Ground-state bootstrap of a soft mode with two components

On the whole of ℝ², with ħ = 1, H = ½(p_x² + p_y²) + V and
  V = −0.5(x² + y²) − 0.5(x² + y²)² + 0.25(x² + y²)³ + 0.5x.
Bound the ground energy E₀ on both sides.

Bounds, including derived ones, are rounded outwards (lower ones down, upper ones up). Widths, growth factors and percentages come from the printed numbers, and keep two significant digits.

Expanded, V = 0.25x⁶ + 0.75x⁴y² + 0.75x²y⁴ + 0.25y⁶ − 0.5x⁴ − x²y² − 0.5y⁴ − 0.5x² − 0.5y² + 0.5x. The ground state is invariant under y → −y. The partial derivatives of V are
  V_x = 1.5x⁵ + 3x³y² + 1.5xy⁴ − 2x³ − 2xy² − x + 0.5
  V_y = 1.5x⁴y + 3x²y³ + 1.5y⁵ − 2x²y − 2y³ − y
Stationarity, ⟨[H, O]⟩ = 0, gives
  O = xp_x: ⟨p_x²⟩ = 1.5⟨x⁶⟩ + 3⟨x⁴y²⟩ + 1.5⟨x²y⁴⟩ − 2⟨x⁴⟩ − 2⟨x²y²⟩ − ⟨x²⟩ + 0.5⟨x⟩
  O = yp_y: ⟨p_y²⟩ = 1.5⟨x⁴y²⟩ + 3⟨x²y⁴⟩ + 1.5⟨y⁶⟩ − 2⟨x²y²⟩ − 2⟨y⁴⟩ − ⟨y²⟩
  O = p_x: 1.5⟨x⁵⟩ + 3⟨x³y²⟩ + 1.5⟨xy⁴⟩ − 2⟨x³⟩ − 2⟨xy²⟩ − ⟨x⟩ + 0.5 = 0
So E₀ = ⟨ε⟩, with ε = x⁶ + 3x⁴y² + 3x²y⁴ + y⁶ − 1.5x⁴ − 3x²y² − 1.5y⁴ − x² − y² + 0.75x.

Every state has ⟨O†O⟩ ≥ 0, and the ground state also has ⟨O†[H, O]⟩ ≥ 0, as O cannot lower its energy. For O = ∂_x + W, with a polynomial W, these are ⟨P⟩ ≥ 0 and ⟨N⟩ ≥ 0, where
  P = xV_x + W² − W_x, N = ½V_xx − 2WV_x + 0.5|∇W|², and likewise in the other variables.

From below:
  O = ∂_x + 0.51 + 0.02x − 0.12x² + 0.04y² + 0.51x³ + 0.55xy²: P₁ = 1.7601x⁶ + 3.561x⁴y² + 1.8025x²y⁴ − 0.1224x⁵ − 0.0912x³y² + 0.044xy⁴ − 1.9652x⁴ − 1.9876x²y² + 0.0016y⁴ + 0.5154x³ + 0.5626xy² − 2.652x² − 0.5092y² + 0.7604x + 0.2401
  O = ∂_y + 0.03y − 0.18xy + 0.44x²y + 0.49y³: P₂ = 1.6936x⁴y² + 3.4312x²y⁴ + 1.7401y⁶ − 0.1584x³y² − 0.1764xy⁴ − 1.9412x²y² − 1.9706y⁴ − 0.0108xy² − 0.44x² − 2.4691y² + 0.18x − 0.03
  ε − 0.5P₁ − 0.5P₂ = 0.11995x⁶ + 0.3727x⁴y² + 0.38315x²y⁴ + 0.12995y⁶ + 0.0612x⁵ + 0.1248x³y² + 0.0662xy⁴ − 0.5174x⁴ − 1.0356x²y² − 0.5155y⁴ − 0.2577x³ − 0.2759xy² + 0.546x² + 0.48915y² + 0.2798x − 0.10505
This equals −0.154 + Σ vᵀGv, where the positive pivots of G's Gaussian elimination show that it is a sum of squares:
  v = (xy², x³, y², x², x, 1), G = [0.14695, 0.12895, 0.0331, 0.03108, −0.2887, −0.06867; 0.12895, 0.11995, 0.03132, 0.0306, −0.2646, −0.06298; 0.0331, 0.03132, 0.0113, 0.0107, −0.06928, −0.022525; 0.03108, 0.0306, 0.0107, 0.0118, −0.06587, −0.02127; −0.2887, −0.2646, −0.06928, −0.06587, 0.58854, 0.1399; −0.06867, −0.06298, −0.022525, −0.02127, 0.1399, 0.04895], pivots ≈ 0.15, 0.0068, 0.0031, 0.0014, 0.0018, 0.0034
  v = (y³, x²y, y), G = [0.12995, 0.1181, −0.2634; 0.1181, 0.1148, −0.2398; −0.2634, −0.2398, 0.5342], pivots ≈ 0.13, 0.0075, 2.8×10⁻⁴
Hence E₀ ≥ −0.154.

From above:
  O = ∂_x + 2.8x + 0.6y²: N₃ = −1.8x⁵y² − 3.6x³y⁴ − 1.8xy⁶ − 8.4x⁶ − 16.8x⁴y² − 8.4x²y⁴ + 2.4x³y² + 2.4xy⁴ + 14.95x⁴ + 15.7x²y² + 0.75y⁴ + 1.2xy² + 2.6x² − 0.88y² − 2.8x + 3.42
  O = ∂_y + 2.8y − 0.6xy: N₄ = 1.8x⁵y² + 3.6x³y⁴ + 1.8xy⁶ − 8.4x⁴y² − 16.8x²y⁴ − 8.4y⁶ − 2.4x³y² − 2.4xy⁴ + 0.75x⁴ + 15.7x²y² + 14.95y⁴ − 1.2xy² − 0.82x² + 2.78y² − 1.68x + 3.42
  −ε − 0.14N₃ − 0.14N₄ + 0.05V_x = 0.176x⁶ + 0.528x⁴y² + 0.528x²y⁴ + 0.176y⁶ + 0.075x⁵ + 0.15x³y² + 0.075xy⁴ − 0.698x⁴ − 1.396x²y² − 0.698y⁴ − 0.1x³ − 0.1xy² + 0.7508x² + 0.734y² − 0.1728x − 0.9326
This equals −1 + Σ vᵀGv:
  v = (xy², x³, x², x, 1), G = [0.182, 0.157, 0.0485, −0.34105, 0.0284; 0.157, 0.176, 0.0375, −0.365, 0.0404; 0.0485, 0.0375, 0.032, −0.0904, −0.013; −0.34105, −0.365, −0.0904, 0.7768, −0.0864; 0.0284, 0.0404, −0.013, −0.0864, 0.0674], pivots ≈ 0.18, 0.041, 0.019, 0.011, 0.024
  v = (y³, x²y, xy, y), G = [0.176, 0.173, 0.0375, −0.349; 0.173, 0.214, 0.0265, −0.374; 0.0375, 0.0265, 0.0341, −0.0784; −0.349, −0.374, −0.0784, 0.734], pivots ≈ 0.18, 0.044, 0.024, 0.015
Hence E₀ ≤ 1.

Give weight 1 to x and y and weight 3 to each momentum. Both conditions, for all O up to a total weight, and stationarity, for products of two such O, form a semidefinite program in the moments. Its least and greatest ⟨H⟩ bound E₀, and its duals are checked exactly. The width between the bounds is relative to the zero-point energy, E₀ − min V ≈ 1.71.

constraints | free moments | lower | upper | width | seconds
⟨V⟩ with position moments only | 15 | −1.7338 | none | — | 0.02
weight 3, without ⟨O†[H, O]⟩ ≥ 0 | 14 | −0.14 | none | — | 0.02
weight 3 (12 operators) | 19 | −0.14 | 0.87 | 0.59 | 0.05
weight 4 (21 operators) | 34 | −0.075 | 0.043 | 0.069 | 0.1
weight 5 (33 operators) | 52 | −0.0235 | −0.0131 | 0.0061 | 0.3
weight 6 (51 operators) | 70 | −0.02124 | −0.02094 | 1.8×10⁻⁴ | 0.7
weight 7 (75 operators) | 97 | −0.02109934 | −0.02109903 | 1.8×10⁻⁷ | 2

Trial states give E₀ ≤ 0.057 (Hartree product) and E₀ ≤ −0.02109919 (44 oscillator states a variable). The bootstrap's upper bound passes the first at weight 4.

With constraints left out at weight 6, each bound's distance from the opposite end of the best interval, [−0.02109934, −0.02109919], grows by the factor in brackets:

restriction | lower | upper
no product of two momenta | −0.02129 (×1.4) | −0.02077 (×2.1)
⟨O†O⟩ only without momenta | −0.15 (×920) | 0.044 (×410)
⟨O†[H, O]⟩ ≥ 0 only to weight 5, stationarity kept | −0.02140 (×2.1) | −0.02088 (×1.4)
⟨O†O⟩ only to weight 5 | −0.02155 (×3.2) | −0.0189 (×14)
no O of weight 6 acts on x | −0.0228 (×12) | −0.0151 (×38)

The same constraints bound other means. The further columns are uncertified.

mean of | certified at weight 6 | a loose optimum at weight 3, without ⟨O†[H, O]⟩ ≥ 0 | Hartree product state
x | [−0.52742, −0.52666] | −0.51 | −0.49
x² | [0.69523, 0.69560] | 0.64 | 0.65
y² | [0.49997, 0.50026] | 0.47 | 0.44
x²y² | [0.26661, 0.26690] | 0.30 | 0.29
x⁴ | [1.00413, 1.00480] | 1.01 | 0.87
p_x² | [0.80188, 0.80252] | 0.69 | 0.78

The covariance of x² and y² is in [−0.08138, −0.08069], so they are anticorrelated. A Gaussian with variances 0.27 and 0.37, centred at (−0.55, 0), gives E₀ ≤ 0.248, above the best upper bound by 16% of the zero-point energy. The harmonic approximation min V + ½Σω, with min V ≈ −1.734 and ω ≈ 0.61, 3.63, gives 0.386, which is provably too high.